Rydberg blockade on an 8×2 array, at detuning Δ = 4

16 atoms sit on a square grid of spacing 1:
  1  2
  3  4
  5  6
  7  8
  9 10
 11 12
 13 14
 15 16
A radius of 2.1 blockades 48 pairs. No such pair may be doubly excited. In units of half the Rabi frequency, H = −Σ σˣᵢ − Δk on the allowed configurations, where k counts excited atoms and Δ = 4. Bound the lowest energy E₀.

Bounds, including those on Hψ/ψ, ⟨k⟩ and the cliques' levels, are rounded outwards (lower ones down, upper ones up). Widths come from the printed bounds.

Keeping the blockade only inside the cliques {1,2,3,4}, {5,6,7,8}, {9,10,11,12}, {13,14,15,16} enlarges the space, which can only lower the energy. Each clique is then a superatom whose drive grows as √size, with lowest level −(4 + √(16 + 4×4))/2 > −4.829, so E₀ ≥ −4×4.829 = −19.316.

Off-diagonal elements are ≤ 0, so E₀ ≥ min Hψ/ψ for any ψ > 0 (Barta). The N(k) configurations with k excitations leave at most F(k) atoms free to be excited. Take ψ = 1.2ᵏ. Then Hψ/ψ (last column) is lowest for an excited set that leaves the most free:
k | N | such a set | its free atoms | F | −k/1.2 − 4k − 1.2F ≥
0 | 1 | {} | {1…16} | 16 | −19.2
1 | 16 | {1} | {6…16} | 11 | −18.04
2 | 72 | {1,6} | {9,11…16} | 7 | −18.07
3 | 88 | {1,6,9} | {14,15,16} | 3 | −18.1
4 | 16 | {1,6,9,14} | {} | 0 | −19.34
So this ψ gives E₀ ≥ −19.34. From above, ψ = 4.7ᵏ weights the rows by N×22.09ᵏ, mostly k = 3 (19.8%) and k = 4 (79.5%). The unrounded weights give ⟨k⟩ ≥ 3.7872, so E₀ ≤ −(4 + 2/4.7)⟨k⟩ ≤ −16.76.

Now let ψ be any function of k. Barta gives E₀ ≥ −18.72 if every ratio r(k) = ψ(k+1)/ψ(k) has F(k)r(k) ≤ 18.72 − 4k − k/r(k−1). Rounding each down:
  r(0) = 18.72/16 → 1.17
  r(1) = (18.72 − 4 − 1/1.17)/11 → 1.26
  r(2) = (18.72 − 8 − 2/1.26)/7 → 1.304
  r(3) = (18.72 − 12 − 3/1.304)/3 → 1.473
and finally 18.72 − 16 − 4/1.473 ≈ 0.0045 ≥ 0. This is a tridiagonal eigenproblem with squared off-diagonals (k+1)F(k) = 16, 22, 21, 12. Rayleigh's upper bound replaces F(k) by its mean (k+1)N(k+1)/N(k), giving 16, 2²×72/16 ≈ 18.0, 3²×88/72 ≈ 11.0, 4²×16/88 ≈ 2.91.

Barta's and Rayleigh's bounds, each optimized separately, with parameters counted after symmetry and widths relative to the 1.5288 that driving provably gains below −16:
  ψ(k), from the two tridiagonal eigenvalues (4 parameters): [−18.7170, −16.8637], 121%
  a factor per excited atom (4 parameters): [−19.3138, −17.2244], 137%
  × a function of k (7 parameters): [−18.4838, −17.2505], 81%
  × a factor per free atom (11 parameters): [−17.7551, −17.4718], 19%
  × pair factors at distance 2 in the blockade graph (17 parameters): [−17.5529, −17.5181], 2.3%
  eigenvector (all 193 configurations): [−17.5289, −17.5288]

Eigenvectors also give E₀ ≥ −16.6196 at Δ = 3.75 and −18.4477 at 4.25. By concavity in Δ, the ground state's ⟨k⟩ lies between 4(17.5288 − 16.6196) = 3.6368 and 4(18.4477 − 17.5288) = 3.6756. So a measurement finds one of the 16 maximum independent sets with probability ≥ ⟨k⟩ − 3 ≥ 0.6368 (numerically 0.70).